Limits on short-range order in an alloy on the honeycomb lattice

The infinite honeycomb lattice consists of the integer points (x, y) with x − y not divisible by 3, with metric R² = x² + xy + y². A fraction θ of the sites hold solute atoms (n = 1), and the rest host atoms (n = 0). Each symmetry class of pairs has a mean P = ⟨nᵢnⱼ⟩ and a Warren–Cowley parameter α = (P − θ²)/(θ − θ²).

class | R² | example | pairs per site
1 | 1 | (1,0) to (0,1) | 3/2
2 | 3 | (2,0) to (0,1) | 3
4 | 7 | (−2,0) to (0,1) | 3

Bound α₄ from both sides, over all arrangements with (θ, α₁, α₂) = (1/2, −0.25, −0.25), (2/5, 0.6, 0.8), (1/2, −0.75, 0.6), (2/5, −0.35, −0.1), (1/6, −0.2, −0.1), (1/5, 0.15, 0.5), (1/4, 0, −0.3), (2/5, 0.25, −0.1) or (1/5, −0.15, −0.2).

An inequality that holds in every state of a small cluster can be averaged over all the cluster's symmetry images. That makes it a linear constraint on the moments (θ, P₁, P₂, P₄) in any configuration, periodic or not. Below, a, b, c, … are the values on a cluster's sites, in order, and brackets give the classes of their pairs. Coexisting domains of periodic structures attain any weighted mean of their moments.

For (1/2, −0.25, −0.25), P = (1 + α)/4.
Trivially P₁ ≥ 0, so α₁ ≥ −1. Let I be solute atoms only where x − y ≡ 2 mod 3 (2-site cell), with moments (1/2, 0, 1/2, 0). Pure I attains it.
On the pair a (1,0), b (0,1) [in class 1], L₁ = ⟨a(1−b)⟩ = θ − P₁ ≥ 0.
P₁ = θ − L₁ ≤ 1/2, so α₁ ≤ 1. Let II be the pure host, with moments (0, 0, 0, 0). Let III be the pure solute, with moments (1, 1, 1, 1). The mixture (1/2) II + (1/2) III attains it.

Now fix α₁ = −0.25, so that P₁ = 3/16.
On the equilateral triangle a (2,0), b (0,1), c (1,2) [all pairs in class 2], the integer N = a+b+c has ⟨N⟩ = 3θ and ⟨N²⟩ = 3θ + 6P₂, so (N−1)(N−2) ≥ 0 gives L₂ = 1 − 3θ + 3P₂ ≥ 0.
P₂ = (3θ + L₂ − 1)/3 ≥ 1/6, so α₂ ≥ −1/3. Let IV be solute atoms only where x + y ≡ 0 mod 2 (4-site cell), with moments (1/2, 1/6, 1/6, 1/6). Let V be solute atoms only where x − y ≡ 1, 2 mod 6 (4-site cell), with moments (1/2, 1/3, 1/6, 1/3). The mixture (7/8) IV + (1/8) V attains it.
On (2,0), (0,1) [in class 2], L₃ = ⟨b(1−a)⟩ = θ − P₂ ≥ 0.
P₂ = θ − L₃ ≤ 1/2, so α₂ ≤ 1. The mixture (3/16) II + (5/8) I + (3/16) III attains it.

Now fix α₂ = −0.25, so that P₁ = 3/16 and P₂ = 3/16.
On (1,0), (3,1), (0,2) [ac in class 2; ab, bc in 4], (a+b+c−1)(a+b+c−2) ≥ 0 gives L₄ = 1 − 3θ + P₂ + 2P₄ ≥ 0.
P₄ = (3θ + L₄ − 1 − P₂)/2 ≥ 5/32, so α₄ ≥ −3/8. Let VI be solute atoms only where x − y ≡ 1, 2, 4 mod 9 (6-site cell), with moments (1/2, 1/3, 5/18, 1/9). The mixture (1/64) I + (27/32) IV + (9/64) VI attains it.
On the sites of L₄, (a−b+c)(a−b+c−1) ≥ 0 gives L₅ = θ + P₂ − 2P₄ ≥ 0.
P₄ = (θ + P₂ − L₅)/2 ≤ 11/32, so α₄ ≤ 3/8. Let VII be solute atoms only where 4x − y ≡ 1, 2, 4, 11 mod 12 (8-site cell), with moments (1/2, 1/6, 1/6, 1/3). The mixture (1/32) II + (15/16) VII + (1/32) III attains it. These bounds on α₄ span 38% of a lone pair's range, −1 to 1.

For (2/5, 0.6, 0.8), P = (4 + 6α)/25, so P₁ = 38/125 and P₂ = 44/125.
On (0,−1), (1,0), (2,0) [bc in 1; ab in 2; ac in 4], (a−b+c)(a−b+c−1) ≥ 0 gives L₆ = θ − P₁ − P₂ + P₄ ≥ 0.
P₄ = P₁ + P₂ + L₆ − θ ≥ 32/125, so α₄ ≥ 2/5. Let VIII be solute atoms only at (0,−1), (1,−1), (−1,0), (1,0), (−1,1), (0,1), with periods (3,3), (−3,6) (18-site 3×3 cell), with moments (1/3, 2/9, 1/9, 0). The mixture (48/125) II + (27/125) VIII + (18/125) I + (32/125) III attains it.
On the sites of L₆, (b+c−a)(b+c−a−1) ≥ 0 gives L₇ = θ + P₁ − P₂ − P₄ ≥ 0.
P₄ = θ + P₁ − P₂ − L₇ ≤ 44/125, so α₄ ≤ 4/5. Let IX be solute atoms only where x − y ≡ 1, 5 mod 9 (6-site cell), with moments (1/3, 0, 1/9, 2/9). The mixture (54/125) II + (27/125) IX + (6/125) I + (38/125) III attains it. These bounds on α₄ span 24% of a lone pair's range, −2/3 to 1. They rule out α₄ = 0.

For (1/2, −0.75, 0.6), P = (1 + α)/4, so P₁ = 1/16 and P₂ = 2/5.
P₄ = (3θ + L₄ − 1 − P₂)/2 ≥ 1/20, so α₄ ≥ −4/5. The mixture (109/160) I + (21/80) IV + (9/160) VI attains it.
P₄ = θ + P₁ − P₂ − L₇ ≤ 13/80, so α₄ ≤ −7/20. Let X be solute atoms only at (0,−1), (2,0), (−1,1), (0,1), (1,2), (1,3), with periods (3,−3), (3,3) (12-site cell), with moments (1/2, 1/9, 5/18, 1/3). Let XI be host atoms only where x − y ≡ 1, 5 mod 9 (6-site cell), with moments (2/3, 1/3, 4/9, 5/9). The mixture (9/80) IX + (11/20) I + (9/40) X + (9/80) XI attains it. These bounds on α₄ span 23% of a lone pair's range, −1 to 1. They rule out α₄ = 0.

For (2/5, −0.35, −0.1), P = (4 + 6α)/25, so P₁ = 19/250 and P₂ = 17/125.
On the parallelogram a (1,0), b (2,0), c (−1,1), d (0,1) [ab, ad, cd in 1; ac, bd in 2; bc in 4], N = a+b+c+d has ⟨N⟩ = 4θ and ⟨N²⟩ = 4θ + 6P₁ + 4P₂ + 2P₄, so (N−1)(N−2) ≥ 0 gives L₈ = 1 − 4θ + 3P₁ + 2P₂ + P₄ ≥ 0.
P₄ = 4θ + L₈ − 1 − 3P₁ − 2P₂ ≥ 1/10, so α₄ ≥ −1/4. Let XII be solute atoms only at (0,1), (2,1), with periods (2,2), (−2,4) (8-site 2×2 cell), with moments (1/4, 0, 0, 0). Let XIII be solute atoms only where 2x − 5y ≡ 1, 2, 5, 13, 16, 17 mod 24 (16-site cell), with moments (3/8, 0, 1/6, 1/6). The mixture (41/125) XII + (18/125) XIII + (9/125) I + (57/125) IV attains it.
P₄ = (θ + P₂ − L₅)/2 ≤ 67/250, so α₄ ≤ 9/20. The mixture (3/125) II + (27/50) IX + (54/125) VII + (1/250) III attains it. These bounds on α₄ span 42% of a lone pair's range, −2/3 to 1.

For (1/6, −0.2, −0.1), P = (1 + 5α)/36, so P₁ = 0 and P₂ = 1/72.
Trivially P₄ ≥ 0, so α₄ ≥ −1/5. The mixture (13/36) II + (11/18) XII + (1/36) I attains it.
P₄ = (θ + P₂ − L₅)/2 ≤ 13/144, so α₄ ≤ 9/20. Let XIV be solute atoms only where 4x − y ≡ 1, 8 mod 18 (12-site cell), with moments (1/6, 0, 0, 1/12). The mixture (1/8) II + (3/4) XIV + (1/8) IX attains it. These bounds on α₄ span 54% of a lone pair's range, −1/5 to 1.

For (1/5, 0.15, 0.5), P = (1 + 4α)/25, so P₁ = 8/125 and P₂ = 3/25.
Trivially P₄ ≥ 0, so α₄ ≥ −1/4. Let XV be solute atoms only where 7x − y ≡ 1, 2, 5, 13, 17, 20, 29, 31, 32, 38, 50, 56 mod 57 (38-site √19×√19 cell), with moments (6/19, 2/19, 3/38, 0). The mixture (299/625) II + (76/625) XV + (144/625) VIII + (106/625) I attains it.
P₄ = θ + P₁ − P₂ − L₇ ≤ 18/125, so α₄ ≤ 13/20. The mixture (68/125) II + (9/25) IX + (4/125) I + (8/125) III attains it. These bounds on α₄ span 72% of a lone pair's range, −1/4 to 1.

For (1/4, 0, −0.3), P = (1 + 3α)/16, so P₁ = 1/16 and P₂ = 1/160.
Trivially P₄ ≥ 0, so α₄ ≥ −1/3. Let XVI be solute atoms only where y ≡ 0 mod 4 (8-site cell), with moments (1/4, 1/12, 0, 0). The mixture (1/48) II + (1/4) XII + (13/20) XVI + (19/240) XV attains it.
On a (0,−1), b (1,0), c (2,0), d (−1,1) [bc in 1; ab, ad, bd in 2; ac, cd in 4], N = a+b−c+d has ⟨N⟩ = 2θ and ⟨N²⟩ = 4θ − 2P₁ + 6P₂ − 4P₄, so N(N−1) ≥ 0 gives L₉ = θ − P₁ + 3P₂ − 2P₄ ≥ 0.
P₄ = (θ − P₁ + 3P₂ − L₉)/2 ≤ 33/320, so α₄ ≤ 13/60. Let XVII be solute atoms only where x ≡ 0 mod 3 (6-site √3×√3 cell), with moments (1/3, 1/9, 0, 1/9). The mixture (1/40) II + (39/80) XIV + (9/20) XVII + (3/80) V attains it. These bounds on α₄ span 41% of a lone pair's range, −1/3 to 1.

For (2/5, 0.25, −0.1), P = (4 + 6α)/25, so P₁ = 11/50 and P₂ = 17/125.
On a cluster of 16 sites, optimized weights (not listed), checked on all 2¹⁶ states, give L₁₀ = 50 − 150θ − 32P₁ + 71P₂ + 186P₄ ≥ 0.
P₄ = (150θ + 32P₁ + L₁₀ − 50 − 71P₂)/186 ≥ 923/23250, so α₄ ≥ −2797/5580. Let XVIII be solute atoms only at (4,−3), (3,−2), (5,−2), (−1,0), (1,0), (5,0), (7,0), (−1,1), (0,1), (5,1), (3,2), (4,2), (−4,3), (2,3), (0,4), (2,4), (−2,5), (0,5), with periods (9,−6), (3,6) (48-site cell), with moments (3/8, 13/72, 7/72, 1/24). Let XIX be solute atoms only at (0,−1), (1,0), (4,0), (−1,1), (0,1), (2,1), (0,2), with periods (3,3), (−3,6) (18-site 3×3 cell), with moments (7/18, 1/9, 2/9, 0). Let XX be solute atoms only where 4x − y ≡ 1, 2, 5, 7, 10, 11 mod 21 (14-site √7×√7 cell), with moments (3/7, 2/7, 1/7, 1/14). The mixture (657/20500) VIII + (1908/5125) XVIII + (144/1025) XIX + (9331/20500) XX only reaches −4591/9840.
P₄ = (θ + P₂ − L₅)/2 ≤ 67/250, so α₄ ≤ 9/20. The mixture (36/125) XIV + (27/250) IX + (72/125) V + (7/250) III attains it. These bounds on α₄ span 57% of a lone pair's range, −2/3 to 1.

For (1/5, −0.15, −0.2), P = (1 + 4α)/25, so P₁ = 2/125 and P₂ = 1/125.
Trivially P₄ ≥ 0, so α₄ ≥ −1/4. The mixture (17/75) II + (76/125) XII + (8/125) XVI + (38/375) XV attains it.
On a cluster of 16 sites, optimized weights (not listed), checked on all 2¹⁶ states, give L₁₁ = 8 + 28θ + 7P₁ + 226P₂ − 152P₄ ≥ 0.
P₄ = (8 + 28θ + 7P₁ + 226P₂ − L₁₁)/152 ≤ 97/950, so α₄ ≤ 59/152. Let XXI be solute atoms only where 4x − y ≡ 1, 4, 8, 11 mod 18 (12-site cell), with moments (1/3, 1/18, 1/18, 7/36). Let XXII be solute atoms only where 4x − y ≡ 1, 2, 8, 13 mod 18 (12-site cell), with moments (1/3, 1/9, 1/18, 7/36). The mixture (4/5) XIV + (14/125) XXI + (7/125) XVII + (4/125) XXII only reaches 137/360. These bounds on α₄ span 51% of a lone pair's range, −1/4 to 1.

The searches whose results were kept took 2 s.